Temple and Schur bounds for Cr₄ as a three-armed star

All 4 sites are Cr³⁺ (s = 3/2). H = Σ J Sᵢ·Sⱼ over 3 bonds (model values, cm⁻¹):
J = 12 on 1–2, 1–3
J = 10 on 1–4
Bound E(S), the lowest energy of total spin S, and find the ground state's spin.

Bounds are rounded outwards (lower ones down, upper ones up), and the terms of Schur's sum are rounded up. Errors and differences come from the printed numbers.

With S(…) summing spins, H is H₀ = 12 S₁·S(2,3,4) plus V = −2 S₁·S₄. If S(2,4) and S(2,3,4) have spins a and b, H₀ has Kambe's levels ε = −6 b(b+1) + 6 S(S+1) − 22.5. Also −2 S₁·S₄ ≥ −2×(3/2)×(3/2) = −4.5.

By Weyl, a sector's nth level is at least its nth ε − 4.5; ρ is this bound for n = 2. Its first Kambe state has ⟨H⟩ = η ≥ E, where each bond of V adds J × projection factors × the dot product of the groups it joins. V's squared elements w to other states follow from 6j symbols, and only nonzero ones are listed. Temple gives E ≥ η − Σw/(ρ − η) if η < ρ. The Schur complement gives E ≥ L if L < ρ and Σ w/(ε − 4.5 − L) ≤ η − L.

S = 3, 10 multiplets: (a, b) = (3, 9/2) at ε = −99, (2, 7/2) at −45, (3, 7/2) at −45, (1, 5/2) at −3, …
  η = −99 − 2×(1/3)×(−33/4) = −93.5, and ρ = −49.5.
  To (2, 7/2) at −45: w = 2²×15/16 = 3.75
  To (3, 7/2) at −45: w = 2²×5/16 = 1.25
  Temple: E ≥ −93.5 − 5/44 ≥ −93.6137.
  Schur: L = −93.6134 works, as 3.75/44.1134 + 1.25/44.1134 ≤ 0.08501 + 0.02834 = 0.11335 ≤ 0.1134.

S = 2, 11 multiplets: (a, b) = (2, 7/2) at ε = −81, (3, 7/2) at −81, (1, 5/2) at −39, (2, 5/2) at −39, …
  η = −81 − 2×(2/7)×(−27/4) = −540/7, between −77.14286 and −77.14285. The lowest ε is degenerate, so Weyl's E ≥ −85.5 stands.

Diagonalization certifies −93.599537 ≤ E(3) ≤ −93.599536. Errors from that upper end, relative to η − E ≈ −93.5 + 93.599536 = 0.099536, with Schur and Ritz keeping the lowest Kambe states exactly:
  Weyl: ≥ −103.5 (9947%)
  Temple: ≥ −93.6137 (14%)
  1 state: ≥ −93.6134 (14%), ≤ −93.5 (100%)
  3 states: ≥ −93.599552 (0.016%), ≤ −93.59923 (0.31%)
  6 states: ≥ −93.599537 (<0.01%), ≤ −93.599535 (<0.01%)

For other spins Weyl gives E(1) ≥ −67.5 from (1, 5/2), E(4) ≥ −55.5 from (3, 9/2), E(0) ≥ −49.5 from (0, 3/2), and no less for the rest. So S = 3 is lowest, by between −85.5 + 93.599536 = 8.099536 and −77.14285 + 93.599537 = 16.456687 cm⁻¹.